Which types of cubic operator raise the lower bound

Example 1: selenium dioxide with its Se–O3 bond stretched to 2.10 Å, in 6-31G

Selenium dioxide (O₂Se, SMILES O=[Se]=O, with its heavy atoms numbered from the left), with its Se–O3 bond stretched from 1.57 to 2.10 Å. Its nuclei are fixed at these points, in Å:
O1 0.727 −1.27 0
Se −0.328 −0.11 0
O3 0.668 1.738 0
We keep 18 electrons in 29 localized RHF/6-31G orbitals, and freeze 32 core electrons. Filled in Hartree–Fock: 1 = sp(O1), 2 = p(O1), 3 = σ(O1–Se), 4 = πz(O1–Se), 5 = sp(Se), 6 = σ(Se–O3), 7 = s(O3), 8 = p(O3), 9 = pz(O3). Empty: 10 = σ*(O1–Se), 11 = πz*(O1–Se), 12 = σ*(Se–O3). Outer (empty, and beyond the valence shells): 13–16 = s, px, py, pz on O1; 17–25 = s, px, py, pz, dxy, dyz, dz², dxz, dx²−y² on Se; 26–29 = s, px, py, pz on O3.

H is the Hamiltonian in these orbitals, defined by its integrals rounded to doubles, and E₀ is its lowest singlet energy, in this finite basis and not the continuum. Energies are in millihartree, measured from the Hartree–Fock energy, rounded to −2548.89079 hartree. Hartree–Fock means the solution that our iterations reach, which need not be the lowest. Bounds are proved, rounding errors included, and other numbers are only computed. The bounds are rounded outwards, and the windows between them come from the printed numbers, as do percentages. A solve can stop short of its optimum, usually by under 0.1 millihartree, so two solves of the same program can differ slightly.

A lower bound L comes from a semidefinite program that writes H − L as a sum of squares, plus terms that vanish at this electron number and spin. The P, Q and G conditions supply the squares O†O in which O is a sum of terms a_p a_q (P), of terms a†_p a†_q (Q), or of terms a†_p a_q and a constant (G). The T2′ condition supplies (C + u)†(C + u) + (C + v)(C + v)†, whose three-body parts cancel. Here C is a sum of cubic terms a†_p a_q a_r, and u and v are sums of single annihilators. We use the doublet part of T2′, in which C has spin ½ and is a sum of terms E_pq a_r, where E_pq = a†_p↑ a_q↑ + a†_p↓ a_q↓. The dual program minimizes the energy over one- and two-electron density matrices that give the vanishing terms a zero mean and no allowed square a negative one. No real state need have these relaxed density matrices. A square's mean is a quadratic form in its coefficients, so each condition says that this form's matrix has no negative eigenvalue. To write it, we normal-order the terms with respect to Hartree–Fock, and count distinct products of spin-orbital operators as orthonormal.

An upper bound comes from a trial state, for which we try two or more choices of orbitals and starting point, suggested by a rough solve with T2′, and keep the most promising. Apart from the bound, we compute the state's second-order perturbation correction, from a random sample of its terms if there are too many to sum.

A selected-CI trial state of about 1 million determinants in natural orbitals gives E₀ ≤ −410.6, and second-order perturbation theory would lower its energy by 10.5. P, Q and G give E₀ ≥ −517.8, so the window between the bounds is 107.2 wide.

The whole T2′ matrix has rows for 29³ = 24389 index triples pqr. It gives E₀ ≥ −428.7, a window of 18.1. We now build it up by type, with u and v ranging over all orbitals. We sort the orbitals into classes: π = 4 (filled π); Π = 11 (empty π); f = 1–3, 5–9 (other filled); e = 10, 12–29 (other empty). A pattern such as e†πe stands for the terms a†_p a_q a_r with p in e, one of q and r in π and the other in e, and ∗ is any orbital. Each round tries adding each of several patterns, and keeps the one that gains most. We stop after 11 rounds, or sooner if we have 94% of the whole matrix's gain or fewer than three candidates.

Before trying a change, we find the lowest and the fifth-lowest eigenvalue of the enlarged T2′ matrix at the present relaxed density matrices, in thousandths. A negative eigenvalue is a violation, and any above −0.05 is shown as 0.

We consider the patterns with at most one ∗. A round's candidates are those that hold under 45% of all triples and would add something, counting as one any that would add the same triples. If that makes 20 or more, we cut them down to those that would add at least 10% to our triples, or at least 2% of all triples. If there are more than twelve candidates, we make a quick estimate of the lowest eigenvalue with each, and try the seven with the lowest estimates, and four others at random.

Round 1. We try 11 of the 65 candidates.
pattern | new triples | lowest eigenvalue | fifth
π†πΠ | 2 | 0 | 0
π†e∗ | 741 | −2.4 | 0
Π†π∗ | 57 | 0 | 0
f†f∗ | 3200 | −14.0 | −6.7
f†ee | 2888 | −6.4 | 0
f†e∗ | 5928 | −20.6 | −8.9
e†πf | 304 | 0 | 0
e†f∗ | 7600 | −10.3 | −6.1
∗†ff | 1856 | −14.6 | −5.0
∗†fe | 8816 | −13.6 | −7.2
∗†ee | 10469 | −11.1 | −1.7
Gains (here and below, from the unrounded bounds), largest first: e†f∗ 15.6, ∗†fe 13.5, f†e∗ 11.0, ∗†ff 7.8, f†f∗ 5.5, ∗†ee 4.4, f†ee 1.3, π†e∗ 0.03, π†πΠ 0.00, Π†π∗ 0.00, e†πf 0.00.
We add e†f∗, which makes 7600 triples and gives E₀ ≥ −502.2, a window of 91.6.

Round 2, with e†f∗. We try 11 of the 17 candidates.
pattern | new triples | lowest eigenvalue | fifth
π†e∗ | 741 | −6.6 | −1.3
Π†e∗ | 741 | −3.0 | −1.2
f†ff | 512 | −12.0 | −4.5
f†fe | 2432 | −12.6 | −5.5
f†f∗ | 3200 | −24.3 | −14.0
f†ee | 2888 | −7.2 | −2.7
f†e∗ | 5928 | −25.7 | −10.7
∗†Πe | 1102 | −7.2 | −2.2
∗†ff | 640 | −19.1 | −6.4
∗†fe | 3040 | −14.9 | −6.4
∗†ee | 10469 | −8.9 | −3.8
Gains, largest first: f†f∗ 31.1, f†e∗ 24.4, ∗†ff 18.6, ∗†fe 17.3, f†fe 14.9, f†ff 14.6, ∗†ee 12.3, f†ee 6.0, ∗†Πe 4.6, Π†e∗ 2.8, π†e∗ 2.6.
We add f†f∗, which makes 10800 triples and gives E₀ ≥ −471.2, a window of 60.6.

Round 3, with e†f∗ and f†f∗. We try 11 of the 13 candidates.
pattern | new triples | lowest eigenvalue | fifth
π†e∗ | 741 | −7.5 | −1.9
Π†e∗ | 741 | −3.4 | −1.0
f†ee | 2888 | −3.5 | −1.1
f†e∗ | 3496 | −10.1 | −3.3
e†πe | 722 | −4.5 | −1.0
e†π∗ | 779 | −4.9 | −1.7
e†Πe | 722 | −3.1 | −1.4
e†Π∗ | 779 | −3.6 | −1.8
∗†πe | 1102 | −7.1 | −2.4
∗†Πe | 1102 | −5.6 | −2.8
∗†ee | 10469 | −5.3 | −3.0
Gains, largest first: ∗†ee 12.3, f†e∗ 9.8, ∗†Πe 6.9, e†π∗ 6.3, ∗†πe 6.0, f†ee 4.9, e†Π∗ 4.2, π†e∗ 4.0, Π†e∗ 3.5, e†πe 2.8, e†Πe 2.7.
We add ∗†ee, which makes 21269 triples and gives E₀ ≥ −458.8, a window of 48.2.

Round 4, with e†f∗, f†f∗ and ∗†ee.
pattern | new triples | lowest eigenvalue | fifth
f†e∗ | 608 | −9.0 | −2.1
e†πe | 722 | −4.7 | −0.5
e†π∗ | 779 | −4.9 | −0.8
e†Πe | 722 | −3.0 | −0.6
e†Π∗ | 779 | −3.3 | −1.1
∗†πe | 1102 | −8.5 | −2.6
∗†Πe | 1102 | −9.6 | −3.1
∗†fe | 608 | −1.6 | −1.0
Gains, largest first: ∗†Πe 10.1, f†e∗ 5.3, ∗†πe 5.3, e†π∗ 4.2, e†Π∗ 3.6, e†Πe 2.6, ∗†fe 2.6, e†πe 2.2.
We add ∗†Πe, which makes 22371 triples and gives E₀ ≥ −448.8, a window of 38.2.

Round 5, with e†f∗, f†f∗, ∗†ee and ∗†Πe.
pattern | new triples | lowest eigenvalue | fifth
e†πe | 722 | −1.7 | −0.4
e†π∗ | 779 | −2.4 | −0.6
∗†πe | 1102 | −3.1 | −1.1
∗†fe | 608 | −2.2 | −0.6
Gains, largest first: ∗†πe 3.9, e†π∗ 3.4, ∗†fe 3.2, e†πe 1.7.
We add ∗†πe, which makes 23473 triples and gives E₀ ≥ −444.8, a window of 34.2.

So 96% of the triples gain 73.0 of the possible 89.1, or 82%.

Example 2: silanol with its H3–O–Si–H4 dihedral at 0°, in 6-31G

The definitions and methods carry over from above, with every symbol now referring to this example.

Silanol (H₄OSi, SMILES O[SiH3]), turned about its O–Si bond so that the dihedral H3–O–Si–H4 is 0° (from 60°). Its nuclei are fixed at these points, in Å:
O 0.033 −0.108 1.088
Si −0.007 0.009 −0.533
H3 −0.073 0.65 1.655
H4 −0.222 1.4 −0.937
H5 −1.13 −0.854 −0.856
H6 1.256 −0.46 −1.107
We keep 14 electrons in 24 localized RHF/6-31G orbitals, and freeze 12 core electrons. Filled in Hartree–Fock: 1 = sp(O), 2 = p(O), 3 = σ(O–Si), 4 = σ(O–H3), 5 = σ(Si–H4), 6 = σ(Si–H5), 7 = σ(Si–H6). Empty: 8 = σ*(O–Si), 9 = σ*(O–H3), 10 = σ*(Si–H4), 11 = σ*(Si–H5), 12 = σ*(Si–H6). Outer (empty, and beyond the valence shells): 13–16 = s, px, py, pz on O; 17–20 = s, px, py, pz on Si; 21 = s on H3; 22 = s on H4; 23 = s on H5; 24 = s on H6.

Energies are in millihartree, measured from the Hartree–Fock energy, rounded to −366.03349 hartree.

A selected-CI trial state of about 1 million determinants in localized orbitals gives E₀ ≤ −198.9, and second-order perturbation theory would lower its energy by 1.1. P, Q and G give E₀ ≥ −247.8, so the window between the bounds is 48.9 wide.

The whole T2′ matrix has rows for 24³ = 13824 index triples pqr. It gives E₀ ≥ −201.1, a window of 2.2. We now build it up by type, with u and v ranging over all orbitals. We sort the orbitals into classes: f = 1–7 (filled); e = 8–12 (empty valence); o = 13–24 (outer). A pattern such as o†fo stands for the terms a†_p a_q a_r with p in o, one of q and r in f and the other in o. Each round tries adding each of several patterns, and keeps the one that gains most per new triple.

We consider the patterns with a class for every index. If there are more than twelve candidates, we make a quick estimate of the lowest eigenvalue with each, and try the seven with the lowest ratio of that to (new triples)^0.6, and four others at random.

Round 1. We try 11 of the 18 candidates.
pattern | new triples | lowest eigenvalue | fifth
f†ff | 343 | −3.2 | −1.4
f†fe | 490 | −5.0 | −3.9
f†fo | 1176 | −1.1 | −0.5
f†ee | 175 | −7.0 | 0
f†oo | 1008 | 0 | 0
e†ff | 245 | −10.1 | −1.4
e†fe | 350 | −4.6 | −3.2
e†fo | 840 | −0.1 | 0
e†ee | 125 | −0.8 | 0
o†ff | 588 | −0.7 | 0
o†ee | 300 | 0 | 0
Gains (here and below, from the unrounded bounds), largest first: e†ff 4.5, f†fe 1.5, f†ee 0.81, e†fe 0.76, f†ff 0.10, o†ff 0.09, f†fo 0.03, f†oo 0.00, e†fo 0.00, e†ee 0.00, o†ee 0.00.
We add e†ff, which makes 245 triples and gives E₀ ≥ −243.3, a window of 44.4.

Round 2, with e†ff. We try 11 of the 17 candidates.
pattern | new triples | lowest eigenvalue | fifth
f†ff | 343 | −3.0 | −1.5
f†fe | 490 | −7.7 | −4.0
e†fe | 350 | −3.1 | −2.3
e†ee | 125 | −3.9 | −2.4
e†oo | 720 | −0.3 | −0.1
o†ff | 588 | −8.7 | −4.1
o†fe | 840 | −1.6 | −0.7
o†fo | 2016 | −1.4 | −0.8
o†ee | 300 | −2.3 | −1.1
o†eo | 1440 | −3.5 | −2.0
o†oo | 1728 | −2.0 | −0.9
Gains, largest first: o†ff 13.6, f†fe 5.1, o†eo 2.6, o†oo 1.7, f†ff 1.2, o†ee 1.2, e†ee 1.1, e†fe 1.0, o†fo 0.94, o†fe 0.75, e†oo 0.13.
We add o†ff, which makes 833 triples and gives E₀ ≥ −229.7, a window of 30.8.

Round 3, with e†ff and o†ff. We try 11 of the 16 candidates.
pattern | new triples | lowest eigenvalue | fifth
f†ff | 343 | −5.2 | −2.1
f†fe | 490 | −7.5 | −4.5
f†ee | 175 | −0.6 | 0
f†eo | 840 | −0.1 | 0
e†fe | 350 | −3.7 | −2.5
e†fo | 840 | −2.0 | −1.0
e†ee | 125 | −4.4 | −2.9
o†fe | 840 | −2.6 | −1.5
o†ee | 300 | −1.4 | −0.8
o†eo | 1440 | −2.8 | −1.6
o†oo | 1728 | −0.8 | −0.5
Gains, largest first: f†fe 5.3, f†ff 3.7, e†fe 2.4, o†fe 2.2, o†eo 1.7, e†ee 1.3, e†fo 1.2, o†oo 0.94, o†ee 0.53, f†ee 0.14, f†eo 0.10.
We add f†fe, which makes 1323 triples and gives E₀ ≥ −224.4, a window of 25.5.

Round 4, with e†ff, o†ff and f†fe. We try 11 of the 15 candidates.
pattern | new triples | lowest eigenvalue | fifth
f†ff | 343 | −2.3 | −1.5
f†fo | 1176 | −1.8 | −1.3
f†ee | 175 | −2.0 | −0.2
e†fe | 350 | −2.0 | −1.2
e†fo | 840 | −1.0 | −0.8
e†ee | 125 | −1.2 | −0.5
e†eo | 600 | −0.8 | −0.4
o†fe | 840 | −2.0 | −1.3
o†ee | 300 | −1.1 | −0.7
o†eo | 1440 | −1.7 | −1.4
o†oo | 1728 | −1.3 | −0.7
Gains, largest first: f†fo 3.8, f†ff 2.7, o†eo 2.4, o†fe 2.3, e†fe 2.1, o†oo 1.3, e†fo 1.2, e†eo 0.99, o†ee 0.60, e†ee 0.57, f†ee 0.17.
We add f†ff, which makes 1666 triples and gives E₀ ≥ −221.7, a window of 22.8.

Round 5, with e†ff, o†ff, f†fe and f†ff. We try 11 of the 14 candidates.
pattern | new triples | lowest eigenvalue | fifth
f†fo | 1176 | −1.6 | −1.1
f†ee | 175 | −2.3 | −0.3
f†eo | 840 | −1.5 | −0.2
f†oo | 1008 | −0.7 | −0.1
e†fe | 350 | −2.1 | −1.5
e†fo | 840 | −1.3 | −1.0
e†ee | 125 | −1.1 | −0.6
e†oo | 720 | −0.6 | −0.2
o†fe | 840 | −2.5 | −1.7
o†fo | 2016 | −2.1 | −1.3
o†ee | 300 | −0.9 | −0.6
Gains, largest first: f†fo 3.5, o†fe 3.2, e†fe 2.9, o†fo 2.5, e†fo 1.6, e†ee 0.65, o†ee 0.56, f†eo 0.54, f†ee 0.53, e†oo 0.50, f†oo 0.18.
We add e†fe, which makes 2016 triples and gives E₀ ≥ −218.8, a window of 19.9.

Round 6, with e†ff, o†ff, f†fe, f†ff and e†fe. We try 11 of the 13 candidates.
pattern | new triples | lowest eigenvalue | fifth
f†fo | 1176 | −1.9 | −1.0
f†ee | 175 | −1.6 | −0.3
f†eo | 840 | −1.6 | −0.8
f†oo | 1008 | −1.3 | −0.8
e†fo | 840 | −1.8 | −1.1
e†ee | 125 | −1.1 | −0.4
e†eo | 600 | −0.8 | −0.4
o†fe | 840 | −2.9 | −1.2
o†fo | 2016 | −2.9 | −1.7
o†ee | 300 | −0.8 | −0.4
o†eo | 1440 | −1.8 | −1.4
Gains, largest first: o†fo 4.6, f†fo 3.4, e†fo 3.0, o†fe 2.9, o†eo 2.3, f†eo 1.4, f†oo 1.2, e†eo 0.81, f†ee 0.78, e†ee 0.59, o†ee 0.43.
We add e†ee, which makes 2141 triples and gives E₀ ≥ −218.2, a window of 19.3.

Round 7, with e†ff, o†ff, f†fe, f†ff, e†fe and e†ee.
pattern | new triples | lowest eigenvalue | fifth
f†fo | 1176 | −1.5 | −1.0
f†ee | 175 | −1.4 | −0.3
f†eo | 840 | −1.6 | −0.7
f†oo | 1008 | −1.3 | −0.7
e†fo | 840 | −1.7 | −1.2
e†eo | 600 | −0.7 | −0.3
e†oo | 720 | −0.7 | −0.5
o†fe | 840 | −2.9 | −1.2
o†fo | 2016 | −2.8 | −1.7
o†ee | 300 | −0.8 | −0.4
o†eo | 1440 | −1.5 | −1.2
o†oo | 1728 | −1.6 | −0.8
Gains, largest first: o†fo 4.6, f†fo 3.5, e†fo 2.9, o†fe 2.9, o†eo 2.6, o†oo 1.9, f†eo 1.3, f†oo 1.2, e†eo 0.78, f†ee 0.63, e†oo 0.59, o†ee 0.43.
We add f†ee, which makes 2316 triples and gives E₀ ≥ −217.6, a window of 18.7.

Round 8, with e†ff, o†ff, f†fe, f†ff, e†fe, e†ee and f†ee.
pattern | new triples | lowest eigenvalue | fifth
f†fo | 1176 | −1.4 | −1.0
f†eo | 840 | −2.8 | −1.5
f†oo | 1008 | −2.2 | −1.0
e†fo | 840 | −2.1 | −1.3
e†eo | 600 | −0.7 | −0.3
e†oo | 720 | −0.7 | −0.4
o†fe | 840 | −2.9 | −1.2
o†fo | 2016 | −3.3 | −1.8
o†ee | 300 | −0.7 | −0.4
o†eo | 1440 | −1.5 | −1.1
o†oo | 1728 | −1.5 | −0.7
Gains, largest first: o†fo 5.8, e†fo 3.6, f†fo 3.3, o†fe 3.0, f†eo 2.7, o†eo 2.4, f†oo 2.0, o†oo 1.9, e†eo 0.70, e†oo 0.61, o†ee 0.39.
We add e†fo, which makes 3156 triples and gives E₀ ≥ −213.9, a window of 15.0.

Round 9, with e†ff, o†ff, f†fe, f†ff, e†fe, e†ee, f†ee and e†fo.
pattern | new triples | lowest eigenvalue | fifth
f†fo | 1176 | −1.1 | −0.4
f†eo | 840 | −1.6 | −0.5
f†oo | 1008 | −1.6 | −0.4
e†eo | 600 | −0.4 | −0.1
e†oo | 720 | −0.6 | −0.3
o†fe | 840 | −2.4 | −1.0
o†fo | 2016 | −2.5 | −1.6
o†ee | 300 | −0.4 | −0.2
o†eo | 1440 | −1.3 | −0.8
o†oo | 1728 | −1.1 | −0.4
Gains, largest first: o†fo 5.4, o†fe 3.1, f†fo 2.6, f†oo 2.1, f†eo 2.0, o†eo 1.8, o†oo 1.7, e†oo 0.73, e†eo 0.62, o†ee 0.27.
We add o†fe, which makes 3996 triples and gives E₀ ≥ −210.8, a window of 11.9.

Round 10, with e†ff, o†ff, f†fe, f†ff, e†fe, e†ee, f†ee, e†fo and o†fe.
pattern | new triples | lowest eigenvalue | fifth
f†fo | 1176 | −1.0 | −0.3
f†eo | 840 | −1.1 | −0.4
f†oo | 1008 | −1.5 | −0.4
e†eo | 600 | −0.4 | −0.1
e†oo | 720 | −0.1 | −0.1
o†fo | 2016 | −2.4 | −1.6
o†ee | 300 | −0.5 | −0.3
o†eo | 1440 | −1.1 | −0.8
o†oo | 1728 | −0.7 | −0.4
Gains, largest first: o†fo 5.4, f†fo 2.2, f†oo 2.0, o†eo 1.7, f†eo 1.4, o†oo 1.1, e†eo 0.56, e†oo 0.37, o†ee 0.34.
We add o†fo, which makes 6012 triples and gives E₀ ≥ −205.4, a window of 6.5.

Round 11, with e†ff, o†ff, f†fe, f†ff, e†fe, e†ee, f†ee, e†fo, o†fe and o†fo.
pattern | new triples | lowest eigenvalue | fifth
f†fo | 1176 | −0.4 | −0.1
f†eo | 840 | −1.1 | −0.4
f†oo | 1008 | −0.4 | −0.3
e†eo | 600 | −0.1 | 0
e†oo | 720 | −0.1 | 0
o†ee | 300 | −0.3 | −0.1
o†eo | 1440 | −0.5 | −0.3
o†oo | 1728 | −0.5 | −0.2
Gains, largest first: f†eo 2.0, f†fo 1.1, o†eo 0.73, f†oo 0.69, o†oo 0.56, e†eo 0.29, o†ee 0.24, e†oo 0.18.
We add f†eo, which makes 6852 triples and gives E₀ ≥ −203.4, a window of 4.5.

So 50% of the triples gain 44.4 of the possible 46.7, or 95%.

Example 3: CuF₃ with its Cu–F2, Cu–F3 and Cu–F4 bonds stretched to 2.00 Å (singlet), in the valence orbitals of 6-31G

The definitions and methods carry over from above, with every symbol now referring to this example.

CuF₃, trigonal planar at the metal, with its Cu–F2, Cu–F3 and Cu–F4 bonds stretched from 1.74 to 2.00 Å. Its nuclei are fixed at these points, in Å:
Cu 0 0 0
F2 0 0 2
F3 1.732 0 −1
F4 −1.732 0 −1
We keep 32 electrons in 18 localized RHF/6-31G valence orbitals, freeze 24 core electrons and leave out everything beyond the span of the intrinsic atomic orbitals (built on a minimal ANO-RCC basis, with no 4p shell on Cu). Filled in Hartree–Fock: 1 = d(Cu), 2 = dxy(Cu), 3 = dyz(Cu), 4 = d′(Cu), 5 = σ(Cu–F3), 6 = σ(Cu–F4), 7 = s(F2), 8 = pz(F2), 9 = py(F2), 10 = px(F2), 11 = s(F3), 12 = p(F3), 13 = py(F3), 14 = s(F4), 15 = p(F4), 16 = py(F4). Empty: 17 = s(Cu), 18 = σ*(F3–Cu–F4).

Energies are in millihartree, measured from the Hartree–Fock energy, rounded to −1936.69506 hartree.

A selected-CI trial state of about 11,000 determinants in localized orbitals gives E₀ ≤ −127.73, and second-order perturbation theory would lower its energy by less than 0.01. P, Q and G give E₀ ≥ −132.94, so the window between the bounds is 5.21 wide.

The whole T2′ matrix has rows for 18³ = 5832 index triples pqr. It gives E₀ ≥ −127.99, a window of 0.26. We now build it up by type, with u and v ranging over all orbitals. We sort the orbitals into classes: n = 1–4, 7–16 (filled, on one atom); f = 5, 6 (other filled); e = 17, 18 (empty). A pattern such as e†ne stands for the terms a†_p a_q a_r with p in e, one of q and r in n and the other in e, and ∗ is any orbital. Each round tries adding each of several patterns, and keeps the one that gains most.

We consider the patterns with at most one ∗. If there are more than twelve candidates, we make a quick estimate of the lowest eigenvalue with each, and try the seven with the lowest estimates, and four others at random.

Round 1. We try 11 of the 30 candidates.
pattern | new triples | lowest eigenvalue | fifth
n†nf | 784 | 0 | 0
n†e∗ | 952 | −0.1 | 0
f†ff | 8 | 0 | 0
f†f∗ | 136 | −0.2 | 0
f†e∗ | 136 | −1.8 | 0
e†fe | 16 | −2.3 | 0
e†f∗ | 136 | −5.1 | 0
e†e∗ | 136 | −4.6 | 0
∗†ne | 1008 | 0 | 0
∗†fe | 144 | −5.4 | 0
∗†ee | 72 | −1.1 | 0
Gains (here and below, from the unrounded bounds), largest first: ∗†fe 0.31, e†f∗ 0.20, e†e∗ 0.15, e†fe 0.05, n†nf 0.00, n†e∗ 0.00, f†ff 0.00, f†f∗ 0.00, f†e∗ 0.00, ∗†ne 0.00, ∗†ee 0.00.
We add ∗†fe, which makes 144 triples and gives E₀ ≥ −132.63, a window of 4.90.

Round 2, with ∗†fe. We try 11 of the 22 candidates.
pattern | new triples | lowest eigenvalue | fifth
n†ff | 56 | −0.7 | 0
n†e∗ | 840 | −2.9 | −0.6
f†n∗ | 616 | −3.7 | −0.2
e†nn | 392 | −0.7 | 0
e†nf | 112 | −1.0 | 0
e†n∗ | 616 | −2.8 | −0.5
e†e∗ | 120 | −3.9 | −0.3
∗†nf | 1008 | −3.2 | −1.0
∗†ne | 1008 | −3.9 | −1.2
∗†ff | 72 | −1.4 | −0.1
∗†ee | 72 | −5.2 | −1.0
Gains, largest first: ∗†nf 0.97, ∗†ne 0.72, n†e∗ 0.56, ∗†ee 0.30, e†n∗ 0.28, f†n∗ 0.26, e†e∗ 0.19, ∗†ff 0.12, e†nf 0.09, n†ff 0.07, e†nn 0.01.
We add ∗†nf, which makes 1152 triples and gives E₀ ≥ −131.66, a window of 3.93.

Round 3, with ∗†fe and ∗†nf. We try 11 of the 19 candidates.
pattern | new triples | lowest eigenvalue | fifth
n†ff | 56 | −0.6 | −0.2
n†ee | 56 | −0.6 | −0.1
n†e∗ | 840 | −2.5 | −0.7
f†n∗ | 504 | −1.6 | −0.3
f†ee | 8 | −0.8 | −0.1
e†n∗ | 504 | −2.5 | −0.2
e†ee | 8 | −3.7 | −0.3
e†e∗ | 120 | −4.6 | −0.5
∗†ne | 1008 | −3.2 | −1.0
∗†ff | 72 | −3.3 | −0.8
∗†ee | 72 | −4.9 | −1.3
Gains, largest first: ∗†ff 1.3, ∗†ne 0.84, n†e∗ 0.71, ∗†ee 0.62, e†e∗ 0.45, f†n∗ 0.39, e†n∗ 0.31, n†ff 0.27, e†ee 0.27, f†ee 0.19, n†ee 0.09.
We add ∗†ff, which makes 1224 triples and gives E₀ ≥ −130.39, a window of 2.66.

Round 4, with ∗†fe, ∗†nf and ∗†ff. We try 11 of the 15 candidates.
pattern | new triples | lowest eigenvalue | fifth
n†ne | 784 | −2.7 | −0.5
n†ee | 56 | −1.2 | −0.4
n†e∗ | 840 | −2.9 | −0.9
f†n∗ | 504 | −1.8 | −0.5
f†e∗ | 120 | −1.5 | −0.5
e†ne | 112 | −1.1 | −0.4
e†n∗ | 504 | −3.1 | −0.4
e†ee | 8 | −2.2 | −0.4
e†e∗ | 120 | −3.0 | −0.5
∗†ne | 1008 | −3.5 | −1.0
∗†ee | 72 | −2.5 | −1.4
Gains, largest first: ∗†ne 1.1, n†e∗ 0.94, n†ne 0.79, ∗†ee 0.67, f†n∗ 0.60, f†e∗ 0.45, e†n∗ 0.44, e†e∗ 0.43, n†ee 0.35, e†ne 0.28, e†ee 0.26.
We add ∗†ne, which makes 2232 triples and gives E₀ ≥ −129.32, a window of 1.59.

Round 5, with ∗†fe, ∗†nf, ∗†ff and ∗†ne.
pattern | new triples | lowest eigenvalue | fifth
n†ee | 56 | −0.5 | −0.1
f†nn | 392 | −0.3 | −0.1
f†ee | 8 | −0.6 | −0.1
e†nn | 392 | −0.8 | −0.1
e†ee | 8 | −1.2 | −0.1
∗†ee | 72 | −1.8 | −0.4
Gains, largest first: ∗†ee 0.56, f†nn 0.37, e†nn 0.27, f†ee 0.22, n†ee 0.21, e†ee 0.19.
We add ∗†ee, which makes 2304 triples and gives E₀ ≥ −128.77, a window of 1.04.

So 40% of the triples gain 4.17 of the possible 4.95, or 84%.